Pairing of 26 active neutrons in the orbits above ⁹⁰Zr: quasi-spin bounds

Above a frozen core, the model keeps five levels (d5/2, s1/2, d3/2, g7/2, h11/2) at ε = 0, 1.2, 2, 2.2, 2.9 MeV, with room for 3, 1, 2, 4, 6 time-reversed pairs. Of the 26 neutrons, one in d5/2 and one in d3/2 stay unpaired (seniority 2), and their fixed energy 2 is left out. With p_j pairs in level j, and S₊ = Σ S_j₊ creating a pair in any state,
H = 2.4 p₂ + 4 p₃ + 4.4 p₄ + 5.8 p₅ − G S₊S₋, G = 0.2 MeV.
Bound the lowest energy E in this sector.

Bounds are rounded outwards (lower ones down, upper ones up), and the terms that go into them to the safe side. Gaps come from the printed numbers, unless stated otherwise.

Blocking leaves Ω = 2, 1, 1, 4, 6 places for 12 pairs. The levels are quasi-spins 1, 1/2, 1/2, 2, 3, with S_j₊S_j₋ = p_j(Ω_j − p_j + 1). The Fermi sea p = (2, 1, 1, 4, 4) gives E ≤ 47.2 − 0.2·(2·1 + 1·1 + 1·1 + 4·1 + 4·3) = 43.2. The total quasi-spin is ≤ 7, so its Casimir gives S₊S₋ ≤ 12·3 = 36 and E ≥ 47.2 − 0.2·36 = 40. The state φ that attains 36 fills each level to 6/7, and has energy (6/7)·58.8 − 7.2 ≤ 43.200.

Hole pairs as bosons. The full levels have Σ 2ε_jΩ_j = 58.8, and S₊S₋ = S₋S₊ + 10. Since Ω_j − p_j ≥ S_j₋S_j₊/Ω_j, Cauchy–Schwarz shows that each of the 2 missing pairs takes away at most z, for any z > 5.8 with G Σ Ω_j/(z − 2ε_j) ≤ 1. At z = 7.7417 that sum is 0.2·(2/7.7417 + 1/5.3417 + 1/3.7417 + 4/3.3417 + 6/1.9417) < 1, so E ≥ 58.8 − 2 − 2·7.7417 ≥ 41.316.

Two-level pieces. Write H as a sum of four pieces, each with one step of the spectrum and a share of G, so that E is at least the sum of their minima. With q pairs above level k, a piece is tridiagonal in q, for two quasi-spins that Perron–Frobenius makes maximal.
k | piece | quasi-spins | q | lowest ≥
1 | 2.4 q − 0.014 S₊S₋ | 1, 6 | 10 to 12 | 23.5485
2 | 1.6 q − 0.042 S₊S₋ | 3/2, 11/2 | 9 to 11 | 13.0839
3 | 0.4 q − 0.018 S₊S₋ | 2, 5 | 8 to 10 | 2.6493
4 | 1.4 q − 0.126 S₊S₋ | 4, 3 | 4 to 6 | 2.1678
Piece 1 has diagonal (23.552, 26.064, 28.632) and off-diagonal −0.014·(√44, √24). Shifted by −23.5485, its pivots are 0.00350, 0.0515, 5.0 > 0.
Piece 2 has diagonal (13.14, 14.992, 17.012) and off-diagonal −0.042·(√60, √44). Shifted by −13.0839, its pivots are 0.0561, 0.0215, 0.31 > 0.
Piece 3 has diagonal (2.696, 3.168, 3.712) and off-diagonal −0.018·(√72, √60). Shifted by −2.6493, its pivots are 0.0467, 0.0192, 0.049 > 0.
Summing all four, E ≥ 41.449.

Cauchy–Schwarz. Here the hole ordering S₊S₋ = S₋S₊ + 10 does better. With weights w = 0.0553, 0.0414, 0.0619, 0.2825, 0.5589 of sum 1, S₋S₊ ≤ Σ S_j₋S_j₊/w_j, so H ≥ Σ f_j(p_j) − 2 with convex f_j:
f₁ = −(0.2/0.0553)(p + 1)(2 − p), increments 0, 7.233
f₂ = 2.4 p − (0.2/0.0414)(p + 1)(1 − p), increments 7.231
f₃ = 4 p − (0.2/0.0619)(p + 1)(1 − p), increments 7.231
f₄ = 4.4 p − (0.2/0.2825)(p + 1)(4 − p), increments 2.984, 4.400, 5.816, 7.232
f₅ = 5.8 p − (0.2/0.5589)(p + 1)(6 − p), increments 4.369, 5.084, 5.800, 6.516, 7.231, 7.947
The 12 smallest increments end at 7.232 (next: 7.233) and give p = (1, 1, 1, 4, 5), so E ≥ −7.2333 + 2.4 + 4 + 17.6 + 26.8529 − 2 ≥ 41.619.

Barta. No off-diagonal element of H is positive, so E is at least the least local energy Hψ/ψ of any ψ > 0. With the amplitude Π x_j^p_j on each placement of the 12 pairs, Hψ/ψ = Σ 2ε_j p_j − G[12 + (Σ p_j/x_j)(Σ (Ω_j − p_j) x_j)]. For x = 1, 0.693, 0.484, 0.432, 0.251, the five lowest of the 13 fillings p and the highest are
(2, 1, 1, 4, 4): 47.2 − 0.2·(12 + 30.70464·0.502) ≥ 41.7172
(2, 1, 1, 2, 6): 50 − 0.2·(12 + 34.04313·0.864) ≥ 41.7173
(2, 1, 0, 3, 6): 50.4 − 0.2·(12 + 34.29183·0.916) ≥ 41.7177
(2, 0, 0, 4, 6): 52.4 − 0.2·(12 + 35.16365·1.177) ≥ 41.7224
(0, 1, 1, 4, 6): 58.8 − 0.2·(12 + 36.67276·2) ≥ 41.7308
(1, 1, 1, 4, 5): 53 − 0.2·(12 + 33.6887·1.251) ≥ 42.1710
So E ≥ 41.7172.

The projected BCS state (S₁₊ + 0.68 S₂₊ + 0.47 S₃₊ + 0.41 S₄₊ + 0.24 S₅₊)¹²|blocked⟩/12! has a squared norm of about 2.49×10⁻⁸, the t¹² coefficient of (1 + t)² (1 + 0.4624 t) (1 + 0.2209 t) (1 + 0.1681 t)⁴ (1 + 0.0576 t)⁶. It has ⟨p⟩ ≈ 1.97, 0.965, 0.928, 3.63, 4.51 and, from unrounded values, Σ 2ε_j⟨p_j⟩ ≤ 48.157475 and ⟨S₊S₋⟩ ≥ 31.9928, so E ≤ 48.157475 − 0.2·31.9928 ≤ 41.75892. Barta's least and greatest local energies Hψ/ψ for a converged ψ > 0 (13 components, 10 ms) give 41.75838 ≤ E ≤ 41.75839, with ⟨p⟩ ≈ 1.97, 0.965, 0.928, 3.64, 4.50. That upper bound is a gain of 1.44161 MeV on the sea, of which this projected state misses 0.037%.

The column G = 0.2 gives the gap from each lower bound above to 41.75839, as a share of that gain. The other two use their own gains, and retuned, unrounded bounds.
method | G = 0.05 | G = 0.2 | G = 0.8 | time
Casimir | 653% | 122% | 26% | <1 ms
bosons | 107% | 31% | 16% | 90 ms
two-level pieces | 47% | 21% | 2.1% | 40 ms
Cauchy–Schwarz | 0.83% | 9.7% | 16% | 40 ms
Barta | 13% | 2.9% | 0.28% | 10 ms